Casimir inequalities for the spin-(1, ½, ½, 1) Heisenberg orthogonal-dimer chain

Each cell n ∈ ℤ has spins aₙ, bₙ, cₙ and dₙ of lengths 1, ½, ½ and 1 (ħ = 1), and

H = Σₙ [2 (aₙ·bₙ + aₙ·cₙ + bₙ·dₙ + cₙ·dₙ) + bₙ·cₙ + dₙ·aₙ₊₁].

Bound the ground-state energy per cell, e, in exact rationals by adding angular momenta.

Bounds and percentage ranges are rounded outwards (lower ends down, upper ends up), but a fraction's decimal after ≈ is rounded to the nearest. The gap and percentages come from the printed bounds.

Averaged over n, let x = ⟨aₙ·bₙ + aₙ·cₙ + bₙ·dₙ + cₙ·dₙ⟩/4, y = ⟨bₙ·cₙ⟩ and z = ⟨dₙ·aₙ₊₁⟩, so that e = 8x + y + z. A block here is two groups of spins, with one coupling inside each and one between them. The pairs in a group of total length A add up to [A(A + 1) − Σs(s + 1)]/2, and groups of lengths A ≥ B have a scalar product in [−B(A + 1), AB]. A block's lowest level, averaged over its images under the lattice's symmetries, is a linear inequality on the means, and a linear program combines these.

Single bonds give x ≥ −1, y ≥ −3/4 and z ≥ −2, so e ≥ −8 − 3/4 − 2 = −43/4 = −10.75.

Blocks of three spins:
- b₁·(a₁ + d₁) ≥ −½×(2 + 1), so x ≥ −3/4 (the last optimum had −1).
- With b₁ + c₁ of length 0 or 1, a₁·(b₁ + c₁) + 2 b₁·c₁ is at least 0 − 3/2 = −3/2 or −2 + 1/2 = −3/2, so x + y ≥ −3/4 (was −7/4).
- d₁·(c₁ + a₂) ≥ −1×(3/2 + 1), so x + z ≥ −5/2 (was −3).
Then e = 6x + (x + y) + (x + z) ≥ −9/2 − 3/4 − 5/2 = −31/4 = −7.75. An optimal point is x = −3/4, y = 0, z = −7/4.

Blocks of four spins:
- With b₁ + c₁ of length 0 or 1, (a₁ + d₁)·(b₁ + c₁) + 3 b₁·c₁ is at least 0 − 9/4 = −9/4 or −3 + 3/4 = −9/4, so 4x + 3y ≥ −9/4 (was −3).
- d₁·(b₁ + c₁ + a₂) ≥ −1×(2 + 1), so 2x + z ≥ −3 (was −13/4).
Then e = (14/3)x + (1/3)(4x + 3y) + (2x + z) ≥ −7/2 − 3/4 − 3 = −29/4 = −7.25. An optimal point is x = −3/4, y = 1/4, z = −3/2. Such blocks of five or six gain nothing in x, y and z alone.

All two-group blocks of up to six among seven consecutive spins (ordered a₁, b₁, c₁, d₁, a₂, …), with 11 unknowns, stay at −29/4.

From above, take products of blocks in which two groups at full length are coupled to their least total spin. The projection theorem gives the moments, and a bond between blocks has their product. Periods of 1 and 2 cells were searched.
- Single spins, repeated every two cells: point a₁, d₁, b₂, c₂ up and b₁, c₁, a₂, d₂ down. Then x = −1/2, y = 1/4 and z = −1, so e ≤ −19/4 = −4.75.
- Pairs, repeated every two cells: couple a₁ with b₁ to total spin ½, pointing up, so that ⟨a₁·b₁⟩ = −1, ⟨aᶻ₁⟩ = 2/3 and ⟨bᶻ₁⟩ = −1/6; likewise d₁ with c₁, pointing up; likewise a₂ with b₂, pointing down; likewise d₂ with c₂, pointing down. Then x = (−4×1 − 4×1/9)/8 = −5/9, y = 1/36 and z = −4/9, so e ≤ −175/36 ≈ −4.8611.
- Up to five spins, repeated every two cells: couple a₁ + d₁ (spin 2) with b₁ + c₁ (spin 1) to total spin 1, pointing up, so that, for example, ⟨a₁·b₁⟩ = −3/4, ⟨aᶻ₁⟩ = 3/4 and ⟨bᶻ₁⟩ = −1/4; likewise a₂ + d₂ with b₂ + c₂, pointing down. Then x = −3/4, y = 1/4 and z = −9/16, so e ≤ −101/16 = −6.3125.

Numerically, locally translation-invariant density matrices on 9 spins certify e ≥ −6.894 (3 s for the best cluster tried), and a matrix-product state of bond dimension 32 certifies e ≤ −6.824 (0.9 s). The gap between the rational bounds −29/4 and −101/16 is 0.938, about 14% of |e| ≈ 6.824. By the numerical bounds, the rational lower bound's own error is 37 to 46% of that gap.

The matrix-product state has x = −0.7278, y = 0.2500 and z = −1.2515 (uncertified). Its excess over −29/4 is the sum of each inequality's slack times its multiplier:

inequality | slack | multiplier | product
x ≥ −3/4 | 0.0222 | 14/3 | 0.1036
4x + 3y ≥ −9/4 | 0.0888 | 1/3 | 0.0296
2x + z ≥ −3 | 0.2929 | 1 | 0.2929

These products, from the rounded means, add up to 0.4261.

With coupling J on the y and z bonds, e = 8x + Jy + Jz. The inequalities above give:

J | optimal x, y, z | e ≥
0 to 12/5 | −3/4, 1/4, −3/2 | −6 − (5/4)J
12/5 to 6 | −1/2, −1/12, −2 | −4 − (25/12)J
6 to 8 | 0, −3/4, −2 | −(11/4)J